The vertical singlet–triplet gap of 3-methylindole, by partitioning

3-Methylindole, C₉H₉N, has the SMILES Cc1c[nH]c2ccccc12, whose order numbers its heavy atoms. Its heavy atoms are held planar, with these (x, y, z) in Å and their images under x → −x: C1 (0, −1.27, −2.45), C2 (0, −0.14, −1.47), C3 (0, 1.20, −1.75), N4 (0, 1.94, −0.58), C5 (0, 1.07, 0.50), C6 (0, 1.32, 1.87), C7 (0, 0.22, 2.73), C8 (0, −1.09, 2.23), C9 (0, −1.34, 0.86), C10 (0, −0.25, −0.03), H on C1 (0.88, −1.92, −2.33), H on C1 (0, −0.90, −3.49). The other hydrogens lie on the outer bisectors, with C–H = 1.09 Å and N–H = 1.01 Å. π means odd in x. Ĥ is the Coulomb Hamiltonian of 8 of its 12 valence π electrons (62 electrons in all are frozen) in 8 orbitals: π₃² π₄² π₅² π₆² of Hartree–Fock (RHF) in 6-31G, and the lowest 4 of the 5 virtual π combinations closest to the STO-3G space. Its rounded integrals define a finite-basis problem, not the continuum one. Energies are in mEh, with totals counted from E(RHF) = −400.356 Eh. The Fock levels are π₃ −460 (22% on C8), π₄ −370, π₅ −298 (28% on C8), π₆ −273 (22% on C2), π₇ 210 (23% on C9), π₈ 261 (31% each on C5 and C8), π₉ 334 (31% on C2) and π₁₀ 477 (20% on C10). Percentages are uncertified weights of orbitals on atoms and, below, of vectors in excitations i → a of the RHF determinant (only the largest are listed). The active orbitals are then relaxed to minimize the mean energy of the two states below (CASSCF), and keep their names.

Bound G = E(triplet) − E(singlet) between the lowest states of each spin in these orbitals (labels in Cs), from growing sets of perturbatively selected configurations. Bounds are rounded outwards. Widths are taken from the printed bounds; other table entries, intermediate steps and diagnostics use unrounded values.

As an exception, the bounds on G come from the printed bounds on the two energies. The Ritz bound U is rounded up.

Each set starts from the heaviest configuration in its spin's lowest state, as found by an untimed diagonalization. The kept configurations give a Ritz bound U, with residual r. Replacing Ĥ's block among the others by anything smaller gives a lower bound, as a small Schur complement. Two choices are a flat floor q, and a scaled diagonal U + κ(D − U), with D each configuration's mean energy. The best q and κ are found from that whole block, and proved by Cholesky factorizations. For small r, the scaled bound is usually about U − e₂/κ, where e₂ = Σr²/(D − U) is the second-order correction.

The singlet (1764 ¹A′ states) starts from RHF's occupations. Its largest second-order terms are 10.2 (π₅ π₆ → π₇ π₈), 7.40 (π₅² → π₈²) and 6.29 (π₄ π₆ → π₇ π₉). With a residual norm of 240.34 and q = 102, the flat bound is 51.82 − √(50.18² + 240.34²) ≈ −193.8.
kept | ms | U | ‖r‖ | q | flat bound | e₂ | κ | scaled bound | state that limits κ
1 | 2800 | 1.7 | 240 | 102 | −193.8 | 79.2 | 0.21 | −172.2 | 37% π₅ → π₇
7 | 2800 | −27.0 | 212 | 104 | −191.0 | 51.0 | 0.26 | −156.7 | 35% π₅ → π₇
28 | 2300 | −58.6 | 153 | 109 | −163.6 | 22.0 | 0.31 | −123.4 | 33% π₅ → π₇
120 | 2000 | −76.9 | 86.0 | 167 | −115.6 | 5.31 | 0.45 | −90.4 | 27% π₅ → π₇
312 | 2000 | −81.3 | 52.1 | 193 | −95.5 | 1.75 | 0.53 | −85.1 | 14% π₅ → π₇
794 | 3900 | −83.06 | 23.2 | 359 | −84.54 | 0.303 | 0.64 | −83.58 | 2.5% π₄ π₅² π₆² → π₇² π₈² π₁₀
With 312 kept, the scaled bound is 1.7 under the uncertified −83.401, and the flat one 12. Plain U − e₂ is no bound: with 1 kept it gives −77.5, above that −83.401.

The triplet (2352 ³A′ states) starts from π₆ → π₇. Left outside is a state that is 30% π₅ → π₈, too low for a useful κ. With a residual norm of 241.43 and q = 91, the flat bound is 129.89 − √(38.89² + 241.43²) ≈ −114.7.
kept | ms | U | ‖r‖ | q | flat bound | e₂ | κ | scaled bound | state that limits κ
1 | 2800 | 168.8 | 241 | 91 | −114.7 | – | – | – | 30% π₅ → π₈
8 | 3100 | 136.8 | 229 | 99 | −125.0 | – | – | – | 57% π₅ → π₇
41 | 6800 | 94.1 | 179 | 111 | −91.9 | 36.0 | 0.07 | −67.1 | 56% π₅ → π₇
132 | 6400 | 70.5 | 130 | 133 | −72.0 | 16.5 | 0.26 | 6.5 | 56% π₅ → π₇
401 | 6000 | 56.3 | 79.1 | 288 | 8.3 | 4.78 | 0.49 | 44.9 | 22% π₃ → π₇
1059 | 9400 | 51.6 | 39.5 | 417 | 45.8 | 1.01 | 0.63 | 49.8 | 4.0% π₅ π₆² → π₉ π₁₀²
With 401 kept, the scaled bound is 5.5 under the uncertified 50.439, and the flat one 42. Plain U − e₂ is no bound: with 41 kept it gives 58.1, above that 50.439. Ignoring the signs outside the kept 401, as Gershgorin's discs do, would cut κ from 0.49 to −1.37.

Row by row, with the better lower bound, G lies in [−116.4, 341.0], [−98.0, 293.5], [−8.5, 217.5], [83.4, 160.9], [126.2, 141.4] and [132.86, 135.18]. The last is [3.615, 3.679] eV, with a width of 1.7% of the uncertified |G| = 133.8 mEh. In this space the singlet is lower, as row 4 is the first to show.